Which of P, Q, G, T1 and T2 are needed: one F–F σ and one π bond and two lone pairs of F₂²⁺ at 1.07 Å

F₂²⁺, with its nuclei 1.07 Å apart along z. We keep 8 electrons in 6 localized RHF/cc-pVDZ orbitals, and freeze the other 8. Filled in the mean field: 1 = px(F1), 2 = px(F2), 3 = σ(F1–F2), 4 = πy(F1–F2). Empty: 5 = πy*(F1–F2), 6 = σ*(F1–F2).

H = Σ h_pq E_pq + ½ Σ (pq|rs)(E_pq E_rs − δ_qr E_ps), where E_pq = a_p†a_q + b_p†b_q, and a and b annihilate up and down electrons. Our bounds are for this finite model, defined by these rounded integrals, with h_pq = h_qp, (pq|rs) = (qp|rs) = (rs|pq) and all others zero. All energies are in millihartree.
h11 = −6640, h22 = −6640, h33 = −8368, h44 = −6743, h55 = −6346, h66 = −6387, h12 = −177
(11|11) = 1044, (11|22) = 454, (11|33) = 777, (11|44) = 677, (11|55) = 680, (11|66) = 743, (22|22) = 1044, (22|33) = 777, (22|44) = 677, (22|55) = 680, (22|66) = 743, (33|33) = 1088, (33|44) = 781, (33|55) = 743, (33|66) = 926, (44|44) = 719, (44|55) = 714, (44|66) = 730, (55|55) = 726, (55|66) = 723, (66|66) = 865
(12|12) = 4, (13|13) = 48, (14|14) = 25, (15|15) = 27, (16|16) = 41, (23|23) = 48, (24|24) = 25, (25|25) = 27, (26|26) = 41, (34|34) = 69, (35|35) = 27, (36|36) = 259, (45|45) = 268, (46|46) = 38, (56|56) = 41
(11|12) = −5, (11|36) = 219, (11|45) = 233, (22|12) = −5, (22|36) = −219, (22|45) = −233, (33|12) = 14, (55|12) = −6
(13|16) = 41, (13|23) = 19, (13|26) = −8, (14|15) = 25, (14|24) = 2, (14|25) = −1, (15|24) = 1, (15|25) = −2, (16|23) = 8, (16|26) = −2, (23|26) = −41, (24|25) = −25, (34|56) = 47, (35|46) = 32, (36|45) = 208

We want the energy E of the lowest singlet to within 4. In which order should the standard conditions be added, and which make others redundant? The variational 2-RDM (two-electron reduced density matrix) lower bound, or bootstrap, is a semidefinite program. Its unknowns are the one- and two-body moments (expectation values), and it minimizes ⟨H⟩ under conditions that the true state meets. The moments that it finds, the minimizer, need not be those of any state. They can be taken real, and averaged over spin rotations and the changes of orbitals' signs that leave H unchanged. They obey the sum rules ⟨N⟩ = 8, ⟨E_pq N⟩ = 8⟨E_pq⟩ and ⟨S²⟩ = 0, with ⟨b_p†a_q S₊⟩ = 0 since S₊ = Σ a_p†b_p annihilates a singlet. The usual conditions are ⟨O†O⟩ ≥ 0 for every O that removes two electrons (the P condition), adds two (Q) or moves one (G), and each splits into a singlet and a triplet block by the spin of O. We start with Q alone. We leave aside doublet T2, which is by far the largest block. At each step we try several further conditions, and keep the cheapest that meets the target, or else the cheapest that gains at least two thirds as much as the best.

For orbital 1, say, α1 = a1†a1, β1 = b1†b1, α1′ = 1 − α1, n1 = E11, m1 = 2 − n1, S1 is its spin, and s1 and d1 project on single and double occupation. A configuration lists the number of electrons in each orbital. The upper bound comes from a truncated configuration-interaction (CI) trial state, here CI in the configurations 222200, 112220, 222020, 202220, 022220, 221111, 220202, 201221, 021221, 110222, 220022 and 111221, at −36895.072. Its main configurations, with their weights rounded down, are 222200 69.6%, 112220 17.7%, 222020 4.7%, 202220 3.1%, 022220 3.1%, 221111 0.88%. We build several such states with the help of full CI, which is affordable here, and pick one with a small error. Full CI also guides the search, by showing how much is left to gain. Numbers are computed in floating point unless they are called proved. Proved bounds are rounded outwards. Unproved energies and gains can be off by 1 in their last digit, as we round them so that they add up. Working uses the printed numbers, an expectation value given without working uses the unrounded moments, and a 0 may be a small number rounded.

Step 1. Q alone gives −37216.055, which leaves a gap of 320.983. We show a few of the moments, rounded, in units of 10⁻³. We mostly pick ones that differ a lot from the trial state's, or that a test below depends on.
moment | meaning | trial state | minimizer
d6 | σ*(F1–F2) doubly occupied | 5 | 530
n5 | electrons in πy*(F1–F2) | 592 | 1676
m2n6 | holes in px(F2) times electrons in σ*(F1–F2) | 5 | 483
S1·S2 | spin correlation of px(F1) and px(F2) | −133 | −785
S2·S6 | spin correlation of px(F2) and σ*(F1–F2) | 0 | 287
S4·S6 | spin correlation of πy(F1–F2) and σ*(F1–F2) | 2 | 9
E63² | a pair from σ(F1–F2) to σ*(F1–F2) | −130 | −715
Against the trial state, the minimizer changes the terms of H that move no electrons by +178.89. Among the others, it saves most on moving an electron from σ(F1–F2) to σ*(F1–F2) (−191.76), then a pair from σ(F1–F2) to σ*(F1–F2) (−151.56), then an electron from px(F1) to px(F2) (−133.77).
With K = n5 + n6 electrons excited, ⟨K(K − 1)⟩/⟨K⟩ would be 1 for double excitations alone. It is 1.04 in the trial state and 1.70 in the minimizer, whose excitations come in larger bunches.

To find the numbered tests, we scan thousands of simple inequalities at the minimizer, and pick a few that it breaks, favouring short ones with a large estimated gain.

(1) This tests the spins and occupations of px(F2) and σ*(F1–F2) with the P operators u = a2b6 and v = b2a6.
⟨u†u⟩ = ⟨α2β6⟩ = ⟨β6 − α2′β6⟩ = 60 − 216 = −156, which is already impossible
⟨v†v⟩ = ⟨β2α6⟩ = ⟨α6 − β2′α6⟩ = 60 − 216 = −156, which is already impossible
⟨u†v⟩ = ⟨−a2†b6†b2a6⟩ = 191
For O = u − v, ⟨O†O⟩ = −156 + (−156) − 2(191) = −694, which is impossible. The trial state gives 19.4.

(2) The spin of σ*(F1–F2) can't pair fully with πy(F1–F2) and πy*(F1–F2) at once. They have spin j ≤ 1, and its product with a spin ½ is at least −(j + 1)/2. So S6·(S4 + S5) ≥ −s6.
⟨s6 + S4·S6 + S5·S6⟩ = −940 + 9 + 121 = −810, which is impossible. The trial state gives 10.9.

Erdahl's T1 condition is ⟨O†O + OO†⟩ ≥ 0 for any sum O of products of three annihilators. The three-body terms cancel. T2 is like T1, but for products of a creator followed by two annihilators. Doublet or quartet limits O to that spin.
A condition's cost is its number of Lagrange multipliers: one for an equation or inequality, and r(r + 1)/2 for each spin block with r rows, which makes 2034 for P, Q and G. Its least eigenvalue is that of its matrix at the current minimizer, in the moments' units, with a row for each distinct product of operators. Its gain is the rise in the bound when we add it and solve again.
condition | cost | least eigenvalue | gain
singlet P | 231 | −634 | 52.499
triplet P | 120 | 0 | 0.000
singlet G | 666 | −1438 | 302.579
triplet G | 666 | −766 | 68.375
doublet T1 | 2485 | −708 | 108.992
quartet T1 | 210 | 0 | 0.000
quartet T2 | 4095 | −769 | 168.583
We keep singlet G, and the gap falls to 18.404.

Step 2.
moment | meaning | trial state | minimizer
d6 | σ*(F1–F2) doubly occupied | 5 | 1
m1 | holes in px(F1) | 244 | 342
n5 | electrons in πy*(F1–F2) | 592 | 761
E21 | an electron from px(F1) to px(F2) | 210 | 294
E62² | a pair from px(F2) to σ*(F1–F2) | 0 | −121

(3) This tests the amplitude for moving a pair from px(F2) to σ*(F1–F2) with the T1 operators u = a3a6b6 and v = a2b2a3, writing (u,v) for ⟨u†v + vu†⟩.
(u,u) = ⟨α3α6β6 + α3′α6′β6′⟩ = ⟨α3′ − α3′α6 − α3′β6 + α6β6⟩ = 12 − 12 − 6 + 1 = −5, which is already impossible
(v,v) = ⟨α2β2α3 + α2′β2′α3′⟩ = ⟨1 − α2′ − β2′ − α3′ + α2′β2′ + α2′α3′ + β2′α3′⟩ = 1000 − 171 − 171 − 12 + 39 + 3 + 2 = 690
(u,v) = ⟨a6†b6†b2a2⟩ = −60
For O = 17u + v, (O,O) = 289(−5) + 690 + 34(−60) = −2795, which is impossible. The trial state gives 781.

(4) X = α6 + β6 − α3′ takes integer values, so X(X − 1) ≥ 0.
⟨½X(X − 1)⟩ = ⟨α3′ − α3′α6 − α3′β6 + α6β6⟩ = 12 − 12 − 6 + 1 = −5, which is impossible. The trial state gives 0.

condition | cost | least eigenvalue | gain
singlet P | 231 | −74 | 5.995
triplet P | 120 | 9.0 | 0.000
triplet G | 666 | −15 | 4.739
doublet T1 | 2485 | −76 | 6.526
quartet T1 | 210 | 2.9 | 0.000
quartet T2 | 4095 | −70 | 9.963
We keep quartet T2, and the gap falls to 8.441.

Step 3. The unit is now 10⁻⁴.
moment | meaning | trial state | minimizer
n5 | electrons in πy*(F1–F2) | 5921 | 6693
S1·S5 | spin correlation of px(F1) and πy*(F1–F2) | 0 | −106
E21 | an electron from px(F1) to px(F2) | 2100 | 2397
E61² | a pair from px(F1) to σ*(F1–F2) | 0 | −729
E63² | a pair from σ(F1–F2) to σ*(F1–F2) | −1295 | −1444

(5) This tests the amplitude for moving a pair from σ(F1–F2) to σ*(F1–F2) with the P operators u = a6b6, v = a1b1 and w = a3b3.
⟨u†u⟩ = ⟨α6β6⟩ = 49
⟨v†v⟩ = ⟨α1β1⟩ = ⟨1 − α1′ − β1′ + α1′β1′⟩ = 10000 − 1413 − 1413 + 348 = 7522
⟨w†w⟩ = ⟨α3β3⟩ = ⟨1 − α3′ − β3′ + α3′β3′⟩ = 10000 − 121 − 121 + 53 = 9811
⟨u†v⟩ = ⟨a6†b6†b1a1⟩ = −364
⟨u†w⟩ = ⟨a6†b6†b3a3⟩ = −722
⟨v†w⟩ = ⟨a3†b3†b1a1⟩ = 27
For O = 16u + v + w, ⟨O†O⟩ = 256(49) + 7522 + 9811 + 32(−364) + 32(−722) + 2(27) = −4821, which is impossible. The trial state gives 8922.

(6) This tests the amplitude for moving a pair from px(F1) to σ*(F1–F2) with the T1 operators u = a3a6b6, v = a1b1a3 and w = a2b2a3.
(u,u) = ⟨α3α6β6 + α3′α6′β6′⟩ = ⟨α3′ − α3′α6 − α3′β6 + α6β6⟩ = 12
(v,v) = ⟨α1β1α3 + α1′β1′α3′⟩ = ⟨1 − α1′ − β1′ − α3′ + α1′β1′ + α1′α3′ + β1′α3′⟩ = 7438
(w,w) = ⟨α2β2α3 + α2′β2′α3′⟩ = ⟨1 − α2′ − β2′ − α3′ + α2′β2′ + α2′α3′ + β2′α3′⟩ = 7438
(u,v) = ⟨a6†b6†b1a1⟩ = −364
(u,w) = ⟨a6†b6†b2a2⟩ = −364
(v,w) = ⟨a2†b2†b1a1⟩ = 336
For O = 20u + v + w, (O,O) = 400(12) + 7438 + 7438 + 40(−364) + 40(−364) + 2(336) = −8772, which is impossible. The trial state gives 16207.

condition | cost | least eigenvalue | gain
singlet P | 231 | −110 | 1.143
triplet P | 120 | 25 | 0.000
triplet G | 666 | −11 | 0.245
doublet T1 | 2485 | −109 | 2.032
quartet T1 | 210 | 8.0 | 0.000
The last addition has cut the gain of triplet G from 4.739 to 0.245. We keep doublet T1, and the gap falls to 6.409.

In one more step we solve with 4 conditions, but find none that narrows the gap, so we stop.

The bound falls short of the target.

T2′ extends T2 by letting each of its two squares add its own single annihilators, on any of the same orbitals, to O.
We are left with singlet Q, triplet Q, singlet G, quartet T2 and doublet T1, which cost 7597 and leave 6.409. For comparison, P, Q and G leave 10.865, and all nine blocks leave 6.409. Adding all of T2′ to those, at a cost of 30201, would leave 2.984.

For the conditions that we kept, the Lagrange multipliers write H as a constant plus terms with nonnegative expectation values (a sum-of-squares certificate, too long to print). Rounding them and the trial state, checking in exact arithmetic and rounding the result outwards proves −36901.482 ≤ E ≤ −36895.072.
Evaluating the certificate in the trial state shows where the remaining gap is, rounded so as to add up: 1.801 in singlet Q, 0.764 in triplet Q, 1.647 in singlet G, 0.631 in quartet T2 and 1.566 in doublet T1. Full CI gives −36897.328, so 2.256 of the gap is the trial state's own error.